Rotational levels of ¹³⁹La³²S up to J = 80

For the ²Σ⁺ state of ¹³⁹La³²S, with electron spin ignored, let ρ = r/(2.412 Å) > 0 be the scaled bond length and z = 1 − 1/ρ. At rotational quantum number J, in cm⁻¹,

H_J = 0.1115(−d²/dρ² + J(J + 1)/ρ²) + V, V = 449400z² − 394000z³ − 691000z⁴ − 627000z⁵ + 23000000z⁶.

The constant B = 0.1115 belongs to the reduced mass 25.99 u. V was fitted to B3LYP/def2-TZVPP energies from 2.17 to 2.76 Å (rms error 2 cm⁻¹ about its unrounded minimum) and made to keep a single well outside that range; the rounded numbers define H_J.

Bound the lowest eigenvalue E(J) for J ≤ 80, and the rotational constant B₀ = 0.1115⟨1/ρ²⟩ of the J = 0 state. All claims are about this model, not about experiment.

Bounds, including the coefficients of linear ones, the range of B₀'s percentage change and any figure marked "at least", are rounded outwards (lower ones down, upper ones up). Gaps and percentages come from the printed numbers.

By Sturm's theorem V ≥ 375200(z − 0.00013)² − 0.04 for all z < 1. The right side is Kratzer's potential, 375200/ρ² − 750302.4/ρ + 375102.4. Its 1/ρ² term joins the centrifugal one, leaving a Coulomb problem at any J. With g = 375200/0.1115 = 3365022.42 and n = ½ + √(g + (J + ½)²),

E(J) ≥ 375200·0.99987²·(1 − g/n²) − 0.04.

At J = 0, n = 1834.899812 and E ≥ 204.3; at J = 80, n = 1836.665208 and E ≥ 924.7. The curve 375000(z − 0.0002)² − 1, also under V and with its own g = 3363228.70, gives a lower bound β on the next level when n is raised by 1.

Trial functions ρ^p exp(−bρ) have rational moments. For J = 0 take p = 2005.66 and b = 2004, so that (4011.32 − k)⟨zᵏ⁺¹⟩ = (3.32 − 2k)⟨zᵏ⟩ + k⟨zᵏ⁻¹⟩ and ⟨z⟩ = 0.000828, ⟨z²⟩ = 0.0002496291, ⟨z³⟩ = 3.705×10⁻⁷, ⟨z⁴⟩ = 1.866×10⁻⁷, ⟨z⁵⟩ = 1.52×10⁻¹⁰ and ⟨z⁶⟩ = 2.33×10⁻¹⁰. The kinetic energy is 0.1115·2004²/4010.32 = 111.6584 and ⟨V⟩ = 112.1833 − 0.1460 − 0.1289 − 0.0001 + 0.0054. The sum ε, rounded up below, is an upper bound, and with the variance σ² Temple's lower bound is ε − σ²/(β − ε).

J | Kratzer's bound | p | b | ε | σ² | β | Temple's bound
0 | 204.3 | 2005.66 | 2004 | 223.573 | 14.5 | 611.4 | 223.534
20 | 251.1 | 2004.9 | 2003 | 270.332 | 14.6 | 658.1 | 270.293
40 | 386.9 | 2002.5 | 2000 | 406.101 | 14.9 | 793.7 | 406.062
60 | 611.5 | 2003.5 | 2000 | 630.718 | 14.7 | 1017.9 | 630.679
80 | 924.7 | 2004.9 | 2000 | 943.915 | 14.7 | 1330.5 | 943.876

At J = 80 the gap between the bounds, relative to the rotational energy 720.3, is 2.7% with Kratzer's curve (200 ms) and 0.0054% with Temple's (60 ms, given β). Mixing in the powers ρ^(p−2) to ρ^(p+2) gives [943.902876, 943.902882], or 8.3×10⁻⁷% (3 ms, given β, p and b), and with ρ^(p−4) to ρ^(p+4) the gap is 1.4×10⁻⁷% (7 ms). Those nine functions give 223.561162 ≤ E(0) ≤ 223.561163, 270.320483 ≤ E(20) ≤ 270.320484, 406.089744 ≤ E(40) ≤ 406.089745, 630.706723 ≤ E(60) ≤ 630.706724 and 943.902880 ≤ E(80) ≤ 943.902881.

H_J is linear in λ = J(J + 1), so E is a minimum of linear functions and concave in λ. It lies above the chord from λ = 0 to 6480, and below the line given by the J = 0 trial function, whose ⟨1/ρ²⟩ is 4008²/(4011.32·4010.32). For all 81 values of J at once,

223.561 + 0.111163λ ≤ E(J) ≤ 223.573 + 0.111344λ.

At J = 40 (λ = 1640) this reads 405.86832 ≤ E ≤ 406.17716. The chord loses 0.22 there, against 19 for Kratzer's curve.

B₀ is the slope at λ = 0, so it lies between the slopes of the chords on either side. The operator is just as well defined for the unphysical λ = ±¼. Thirteen functions give E ≥ 223.5333268015 at λ = −¼, E ≤ 223.5611626416 at 0 and E ≥ 223.5889984780 at ¼, so 0.111343345 ≤ B₀ ≤ 0.111343361. Zero-point motion thus changes the rotational constant of ¹³⁹La³²S by −0.1405% to −0.1404%. Dunham's first-order estimate, with ω = 2√(0.1115·449400) and a₁ = −394000/449400 − 2, is B + 3B²(1 + a₁)/ω = 0.111343654, too high by at least 2.9×10⁻⁷.

Concavity also makes the rigid rotor E(0) + B₀λ an upper bound. Its certified excess, beside the usual centrifugal estimate (0.1115²/449400)λ², is:

J | excess | estimate
20 | [0.0048829, 0.0048917] | 0.00487995
40 | [0.074502, 0.074532] | 0.0744054
60 | [0.371080, 0.371142] | 0.370577
80 | [1.16315, 1.16327] | 1.16163

At J = 80 the estimate is too low by at least 0.0015.

Gaps and ratios use the printed bounds unless stated. Intermediate decimals and uncertified values are each rounded from full precision.